5 repelling beads joined by 6 springs into two beads bridged by strands of 2, 2 and 2 springs

Classical beads a to e move in three dimensions. Each of the springs ab, ad, ae, bc, cd, ce has the energy r²/2, and each of the 10 pairs of beads adds 1/r, r being their distance. Springs can cross. Enclose the lowest energy E₀.

Bounds are rounded outwards (lower ones down, upper ones up), the best c down, and energies in other dimensions up. Gaps come from the printed bounds.

For any w > 0, 1/r ≥ m(w) − wr²/2 with m = (3/2)w^(1/3), and equality at w = 1/r³. Giving each pair a weight w leaves Σ m(w) plus a quadratic form in the positions, with the matrix Ω = L − L(w), where L is the springs' graph Laplacian and L(w) that of the weights. So Ω ⪰ 0 proves E₀ ≥ Σ m(w).

Equal weights. The degrees are 3, 2, 3, 2, 2, and det(λ − L) = λ(λ − 2)²(λ − 3)(λ − 5). Its lowest nonzero root, 2, must cover the eigenvalue 5w of L(w), so w = 0.4 and E₀ ≥ 11.05.

Paths. There are 6, 4 pairs at graph distances D = 1, 2. Try w = c/D³. By Cauchy–Schwarz a pair's r² is at most D times the sum of r² along a shortest path, so it loads each spring there by c/D², shared equally among such paths. The loads, divided by c, are
ab ad ae bc cd ce: 1 + (4/3)/4 = 1.3333
Loads up to 1 keep Ω ⪰ 0, so c ≈ 0.7500. The unrounded c gives m ≈ 1.3628, 0.6814 and E₀ ≥ 10.90. Testing Ω directly allows c = 0.8421, for 11.33.

Free weights. E is convex in the Gram matrix of the beads, so its minimum in 4 dimensions is easy to find, and its unrounded distances give the best w, here rounded down.
pairs | D | r | w | m
ab ad ae bc cd ce | 1 | 1.144 | 0.667 | 1.31059
ac | 2 | 1.262 | 0.498 | 1.18896
bd be de | 2 | 1.653 | 0.221 | 0.90689
Ω has the diagonal 0.501, 0.224, 0.501, 0.224, 0.224, and exact elimination finds only the positive pivots 0.501, 0.003, 0.004, 0.002. So E₀ ≥ 11.7731. Weights of 14 digits (<0.01 s) give 11.778465, and with the best of 150 descents in 3D,
11.778465 ≤ E₀ ≤ 11.778466.

Relative to the upper bound, the gap is 6.2% with equal weights, 7.5% with paths, 3.8% with the best c and under 0.0001% with free weights. The relaxed optimum spans 3 dimensions (numerically), with Σx² = 1.37, 1.37, 0.796 along its principal axes. The best energies found in 1D (14.4340) and in 2D (12.3264) obey the same bound.